Error bounds on the kinetic energy of the cyclopentadienyl anion

The cyclopentadienyl anion, C₅H₅⁻, is the planar ring CH–CH–CH–CH–CH, numbered 1 to 5 in that order. The ring atoms lie on a circle in the yz plane, with z pointing from its centre to C1 and numbers increasing from +z towards +y, and outside bonds are radial. Its bonds, and their symmetric copies, are C1–C2 = 1.42 and C–H = 1.09 Å. Ĥ is the Coulomb Hamiltonian of 6 π electrons (30 more are frozen) in 5 orbitals: π₁² π₂² π₃² of Hartree–Fock (RHF) in cc-pVDZ, and the 2 virtual π combinations closest to the STO-3G space. Its rounded integrals define a finite-basis problem, not the continuum one. Energies are in mEh, with totals counted from E(RHF) = −192.206 Eh. The Fock levels are π₁ −264, π₂ −56, π₃ −56, π₄ 581 and π₅ 581. Percentages are uncertified weights of vectors in excitations i → a of the RHF determinant (only the largest are listed).

ψ is the lowest of 28 ¹A₁ states (in C₂v), and A is the kinetic energy, ½Σp² over the 6 active electrons (in Eh). Operators are projected on these states. Atomic orbitals are the valence STO-3G functions, projected on the active orbitals and Löwdin-orthogonalized. Enclose ⟨A⟩ in ψ from the means E, a and standard deviations σ, Δ of Ĥ, A in trial states φ: the normalized Møller–Plesset wavefunctions through a given order. A sharp floor under the second level may be used. Bounds are rounded outwards. Widths are taken from the printed bounds; other table entries, intermediate steps and diagnostics use unrounded values.

As an exception, ratios quoted in the text come from the printed numbers. Bounds on sin θ are rounded up, and the worst-case cos θ down.

The one-electron matrix of A has the rounded eigenvalues 0.859, 1.035 (×2), 2.179 (×2). Filling the unrounded ones from either end with 3 pairs gives A₋ = 5.86 ≤ A ≤ A₊ = 10.79. Shell by shell, RHF gives 2×0.859 (π₁) + 2×1.035 (π₂) + 2×1.035 (π₃) ≈ 5.86. The determinant is an eigenstate of A, with Δ = 0, and its σ² = 191² is 15% π₂ π₃ → π₄ π₅, 12% π₃² → π₄² and 12% π₃² → π₅². The second ¹A₁ level (40% π₃ → π₅), rounded down, is β = 308. A verified Cholesky factorization of Ĥ − β plus a rank-one term proves that only ψ lies below it (this step needs the whole matrix, and is not timed below).

Write ψ = φ cos θ + χ sin θ, with χ ⊥ φ. Any admixture of levels above β adds to the spread of φ's energy, so (Temple, Eckart) tan θ ≤ σ/(β − E), which for order 1 is 72.59/(308 + 35.4): at worst, sin θ = 0.2069 and cos θ = 0.9783. If B ⪰ 0 has mean b in φ, Cauchy–Schwarz gives ⟨B⟩ ≥ ⟨ψ|B|φ⟩²/b ≥ (b cos θ − Δ sin θ)²/b for a positive bracket (Weinhold). Here a = 5.906 and Δ = 0.3255. For B = A − 5.86 the bracket is 0.046×0.9783 − 0.3255×0.2069 = −0.022, which adds nothing to A₋. For B = 10.79 − A the bracket is 4.884×0.9783 − 0.3255×0.2069 = 4.711, so ⟨A⟩ ≤ 10.79 − 4.711²/4.884 ≈ 6.25.

The same steps for each trial state, with the milliseconds taken to find it, give:
φ | dimension | ms | E | σ | a | Δ | sin θ ≤ | lower | upper
RHF | 1 | <0.1 | 0.0 | 191 | 5.860 | 0 | 0.527 | A₋ | 7.23
order 1 | 16 | 0.1 | −35.4 | 72.6 | 5.906 | 0.326 | 0.207 | A₋ | 6.25
order 2 | 28 | 0.2 | −40.4 | 29.7 | 5.943 | 0.435 | 0.0851 | 5.88 | 6.06
order 3 | 28 | 0.3 | −41.2 | 12.1 | 5.960 | 0.478 | 0.0347 | 5.929 | 5.999
order 4 | 28 | 0.3 | −41.3 | 4.82 | 5.967 | 0.495 | 0.0139 | 5.953 | 5.982
order 6 | 28 | 0.4 | −41.3 | 0.689 | 5.9697 | 0.503 | 0.00198 | 5.9677 | 5.9718
order 8 | 28 | 0.5 | −41.3 | 0.0895 | 5.96996 | 0.503 | 0.000257 | 5.96970 | 5.97022

The RHF value, 5.860236, is first excluded by order 2, and order 8 proves that correlation in this space raises ⟨A⟩ by 0.10946 to 0.10999 Eh. The width at order 8 is 0.47% of 0.110, the distance from RHF's 5.860 to the uncertified true 5.970.

Diagonalization (uncertified) gives E₀ = −41.30 and ⟨A⟩ = 5.969933, and locates the slack. For some of the trial states, the table compares the bound on sin θ that an exact E₀ would allow with the true value, and then shows what the error χ is made of and how much it changes ⟨A⟩:
φ | E − E₀ | Eckart's √((E − E₀)/(β − E₀)) | true sin θ | χ | cosine of χ and (A − a)φ | linear term, sin 2θ ⟨χ, Aφ⟩ | ⟨A⟩ − a
order 1 | 5.9 | 0.14 | 0.082 | 93% doubles | 0.88 | 0.047 | 0.064
order 2 | 0.93 | 0.052 | 0.032 | 85% doubles | 0.88 | 0.024 | 0.027
order 3 | 0.14 | 0.021 | 0.012 | 75% doubles | 0.83 | 0.0097 | 0.010
order 4 | 0.021 | 0.0077 | 0.0045 | 62% doubles | 0.74 | 0.0033 | 0.0033
order 6 | 0.00036 | 0.0011 | 0.00054 | 37% triples | 0.36 | 0.00020 | 0.00020

At order 2, the bound on sin θ is 2.7 times the truth: it allows for an error only 349 above E₀, while the root-mean-square excitation is 927.

With order 8's sin θ ≤ 0.000257, other observables are bounded too:
observable | range | RHF | a | Δ | lower | upper
C1–C2 spin correlation, the scalar product of the π spins on the two atoms, averaged over its C₂v images | [−0.5, 0.125] | −0.1571 | −0.20358 | 0.221 | −0.20370 | −0.20346
C5–C1 π bond order, ½(u†v + v†u) summed over spin, for their atomic p_x orbitals u and v, averaged over its C₂v images | [−0.71, 0.71] | 0.6472 | 0.62350 | 0.207 | 0.62339 | 0.62361